The 1sσ level of BBe⁸⁺ at R = 0.2 bohr

An electron in ℝ³ has H = −½Δ − 5/r_A − 4/r_B in atomic units, with A and B fixed 0.2 apart. In ξ = (r_A+r_B)/0.2 and η = (r_B−r_A)/0.2, 1sσ has axial angular momentum m = 0, no node in ξ and no node in η. We enclose the 1sσ eigenvalue E.

Bounds are rounded outwards (lower ones down, upper ones up). Gaps and percentages come from the printed numbers, unless stated otherwise.

At R = 0 the level is the 1s state of charge 9, at −81/2. At large R, 1sσ becomes A's n = 1 parabolic state with n₁ = 0, n₂ = 0, at −25/2.

With E = −50p², 2r_Ar_B(H−E) splits into
X = −∂(ξ²−1)∂ + p²(ξ²−1) − 1.8ξ on ξ > 1 and Y = −∂(1−η²)∂ + p²(1−η²) − 0.2η on |η| < 1.
Let α be X's lowest eigenvalue, and β Y's lowest. Both grow with p, and they cancel at the p of 1sσ. So any p and λ with α ≥ λ ≥ −β prove E ≥ −50p², and the reverse inequalities prove the reverse.

For a lower bound take p = 0.785 and λ = −0.39, and put ν = 1.8/2p = 180/157 and x = 1.57(ξ−1). Expand in Laguerre functions, f = e^(−x/2) Σ cₖLₖ(x). X is the diagonal 3.14(k+1/2) − ν(ν−1) − 1.8, plus D†D with D = x d/dx + x/2 − 23/157. D†D is a sum of squares that link neighbouring k. Dropping the squares that reach k ≥ 2 can only lower X + 0.39. It leaves a diagonal tail ≥ 6.27 and this form, exact in the proof and rounded here:
−0.007958c₀² + 3.132c₁² + (0.1465c₀ + c₁)².
Gaussian elimination, here and below on the exact form, gives the pivots 0.0135 (c₀), 2.54 (c₁). Each negative one counts an eigenvalue under λ, and with no negative pivot, α ≥ −0.39.

On series Σ (2l+1)uₗPₗ(η) of Legendre polynomials, Y − 0.39 has the form Σ [(2l+1)(l²+l−0.59)uₗ² + 0.2(l+1)(uₗ−uₗ₊₁)² + 0.616225(l+1)(l+2)(uₗ−uₗ₊₂)²/(2l+3)]. Dropping the squares that reach l ≥ 4 leaves a tail ≥ 19.41 and this symmetric 4×4 band matrix:
l | diagonal | to l+1 | to l+2 | pivot
0 | 0.02082 | −0.2 | −0.4108 | 0.0208
1 | 5.569 | −0.4 | −0.7395 | 3.65
2 | 28.46 | −0.6 | – | 15.2
3 | 81.21 | – | – | 80.9
With no negative pivot, β ≥ 0.39 and E ≥ −50(0.785)² ≥ −30.82.

For an upper bound keep every square, but set the coefficients with k ≥ 2 or l ≥ 4 to zero, which can only raise α and β. At p = 0.78, λ = −0.395 and ν = 15/13, X + 0.395 gives
−0.02251c₀² + 3.097c₁² + (0.1538c₀ + c₁)² + (−0.8462c₁)²,
which is about −0.085 at (c₀, c₁) = (17, −1), so α < −0.395. Y − 0.395 gives Σ [(2l+1)(l²+l−0.595)uₗ² + 0.2(l+1)(uₗ−uₗ₊₁)² + 0.6084(l+1)(l+2)(uₗ−uₗ₊₂)²/(2l+3)], which is about −4.0 at (u₀, u₁, u₂, u₃) = (50, 2, 1, 0). So β < 0.395 and E < −30.42.

Keeping N Laguerre and L Legendre terms, and tuning p, gives these bounds on E. The spreads are the distances between the two bounds on α, and on β, at the true p.
N | L | α spread | β spread | lower | upper | gap/(−E) | time
0 | 0 | – | – | −46.9 | none | – | 5 ms
2 | 2 | 0.0008 | 0.4 | −40.8 | −30.4 | 34% | 6 ms
2 | 4 | 0.0008 | 0.0002 | −30.547 | −30.528 | 0.062% | 7 ms
3 | 6 | 8×10⁻⁵ | 1×10⁻⁸ | −30.5335 | −30.5321 | 0.0046% | 6 ms
4 | 6 | 1×10⁻⁵ | 1×10⁻⁸ | −30.53265 | −30.53246 | 0.00062% | 7 ms
5 | 6 | 2×10⁻⁶ | 1×10⁻⁸ | −30.532551 | −30.532517 | 0.00011% | 6 ms
6 | 6 | 4×10⁻⁷ | 1×10⁻⁸ | −30.5325339 | −30.5325266 | 2.4×10⁻⁵% | 6 ms
8 | 6 | 3×10⁻⁸ | 1×10⁻⁸ | −30.53252976 | −30.53252908 | 2.2×10⁻⁶% | 7 ms
The first row, with no squares, solves 2p + 0.9/p − 0.81/p² = 2. With long cuts but one whole group of squares omitted, the bound is −40.7 without p²(1−η²) (33% too low), −34.0 without 0.2(1−η) (11% too low) and −30.82 without D†D (0.94% too low).

Uncertified, the eigenfunctions of X and Y for 1sσ have ⟨ξ⟩ = 1.683, ⟨ξ²⟩ = 3.289, ⟨η⟩ = 0.076 and ⟨η²⟩ = 0.354. So ⟨1/r_A⟩ = 10(1.683 + 0.076)/(3.289 − 0.354) = 5.99, ⟨1/r_B⟩ = 10(1.683 − 0.076)/(3.289 − 0.354) = 5.48. Their unrounded values give ⟨−½Δ⟩ = 21.3 and, by the virial theorem, dE/dR = 46.

Changing B's charge at R = 0.2, cuts that reach a gap of 0.01% before rounding give:
Z_B | p | N | L | E
0 | 0.50 | 1 | 4 | [−12.502, −12.499]
1 | 0.57 | 3 | 5 | [−16.349, −16.347]
2 | 0.64 | 3 | 5 | [−20.613, −20.611]
3 | 0.71 | 3 | 5 | [−25.326, −25.324]
4 | 0.78 | 3 | 5 | [−30.534, −30.532]
5 | 0.85 | 3 | 3 | [−36.296, −36.294]
The lowest m = 0 level is concave in Z_B, with slope −⟨1/r_B⟩, so the chords beside 4 prove 5.20 ≤ ⟨1/r_B⟩ ≤ 5.77.